One- and two-photon Jaynes–Cummings model: bounds on ⟨a†a⟩

A doublet (σz = ±1, σ₊ = σ₋† = |↑⟩⟨↓|) couples to an untruncated oscillator a. In units of a's quantum,
H = a†a + 1.5σz + 0.3(a²σ₊ + a†²σ₋) + 0.8(aσ₊ + a†σ₋).
Enclose ⟨a†a⟩ in the lowest of the states that H connects to |1,↓⟩ (one quantum).

Bounds are rounded outwards (lower ones down, upper ones up), and pivots are rounded down. Widths come from the printed numbers.

a²σ₊ annihilates |1,↓⟩, and aσ₊ and a†²σ₋ alternately generate |1,↓⟩, |0,↑⟩, |2,↓⟩, |1,↑⟩, |3,↓⟩, …. In this chain d(n) = ⟨n|H|n⟩ and β(n) = ⟨n−1|H|n⟩², counting sites from 0.
|j+1,↓⟩: d(2j) = (j+1) − 1.5 = j − 0.5, β(2j) = 0.09j(j+1).
|j,↑⟩: d(2j+1) = j + 1.5, β(2j+1) = 0.64(j+1).
Thus d = −0.5, 1.5, 0.5, 2.5, 1.5, 3.5, 2.5, 4.5, … and β = 0, 0.64, 0.18, 1.28, 0.54, 1.92, 1.08, 2.56, ….

The lowest state is a trial state for H + εa†a, whose lowest level therefore obeys E(ε) ≤ E(0) + ε⟨a†a⟩. So E(0) is needed from above, and E(±ε) from below. The state ψ = (100, −38, 18, −7, 3, −1) has Σψ² = 11827 and Σdψ² = −5000 + 2166 + 162 + 122.5 + 13.5 + 3.5 = −2532.5, and the links subtract 2(3800√0.64 + 684√0.18 + 126√1.28 + 21√0.54 + 3√1.92) ≥ 6984.6, so ⟨H⟩ ≤ (−2532.5 − 6984.6)/11827 ≤ −0.8046. Its own value of a†a, (10000 + 648 + 49 + 27 + 2)/11827 ≈ 0.907, is no bound.

For ε = 0.05, d(2j) = 1.05j − 0.45 and d(2j+1) = 1.05j + 1.5. For any weight q > 0, a link can lower the energy by at most qψ(n)² + (β/q)ψ(n−1)², by a completed square. So H ≥ diag R, with R(n) = d(n) − q(n) − β(n+1)/q(n+1) and q(0) = 0. The weights q(2j) = 0.4(j+1) and q(2j+1) = 0.64(j+1) give, for n ≥ 1,
R(2j) = 1.05j − 0.45 − 0.4(j+1) − 1 = 0.65j − 1.85,
R(2j+1) = 1.05j + 1.5 − 0.64(j+1) − 0.225(j+1) = 0.185j + 0.635.
Beyond site 5, R(n) ≥ R(6) = 0.1 ≥ x = −0.7597, so there the pivots of H − x, eliminated inwards by p(n) = d(n) − x − β(n+1)/p(n+1), are at least q(n). From q(6) = 1.6, rounding down:
p(5): 4.3597 − 1.08/1.6 → 3.6847
p(4): 2.4097 − 1.92/3.6847 → 1.8886
p(3): 3.3097 − 0.54/1.8886 → 3.0237
p(2): 1.3597 − 1.28/3.0237 → 0.9363
p(1): 2.2597 − 0.18/0.9363 → 2.0674
p(0): 0.3097 − 0.64/2.0674 → 0.0001
All are positive, so E(0.05) ≥ −0.7597.

For ε = −0.05, d(2j) = 0.95j − 0.55 and d(2j+1) = 0.95j + 1.5. The same q gives R(2j) = 0.55j − 1.95 and R(2j+1) = 0.085j + 0.635. Beyond site 5, R(n) ≥ R(6) = −0.3 ≥ x = −0.8505, and from q(6) = 1.6:
p(5): 4.2505 − 1.08/1.6 → 3.5755
p(4): 2.2005 − 1.92/3.5755 → 1.6635
p(3): 3.3005 − 0.54/1.6635 → 2.9758
p(2): 1.2505 − 1.28/2.9758 → 0.8203
p(1): 2.3505 − 0.18/0.8203 → 2.131
p(0): 0.3005 − 0.64/2.131 → 0.0001
So E(−0.05) ≥ −0.8505.

Hence ⟨a†a⟩ ≥ (−0.7597 + 0.8046)/0.05 = 0.898 and ⟨a†a⟩ ≤ (−0.8046 + 0.8505)/0.05 = 0.918. With more digits in the energies, and ⟨a†a⟩ ≈ 0.907 as the scale:
last site kept | ε | lower | upper | width/⟨a†a⟩
2 | ±0.1 | 0.49 | 2.04 | 1.7
2 | ±0.01 | −4.2 | 6.4 | 12
2 | ±0.001 | −52 | 54 | 117
5 | ±0.1 | 0.900 | 0.916 | 0.018
5 | ±0.01 | 0.901 | 0.914 | 0.014
5 | ±0.001 | 0.85 | 0.97 | 0.13
11 | ±0.1 | 0.900 | 0.915 | 0.017
11 | ±0.01 | 0.9067 | 0.9082 | 0.0017
11 | ±0.001 | 0.90740 | 0.90755 | 1.7e-4

The curvature −E″(0) ≈ 0.14 adds about 0.14|ε| to the width at small ε, while errors in the energies are divided by |ε|. From the row with last site 11 and ε = ±0.001, 0.90740 ≤ ⟨a†a⟩ ≤ 0.90755.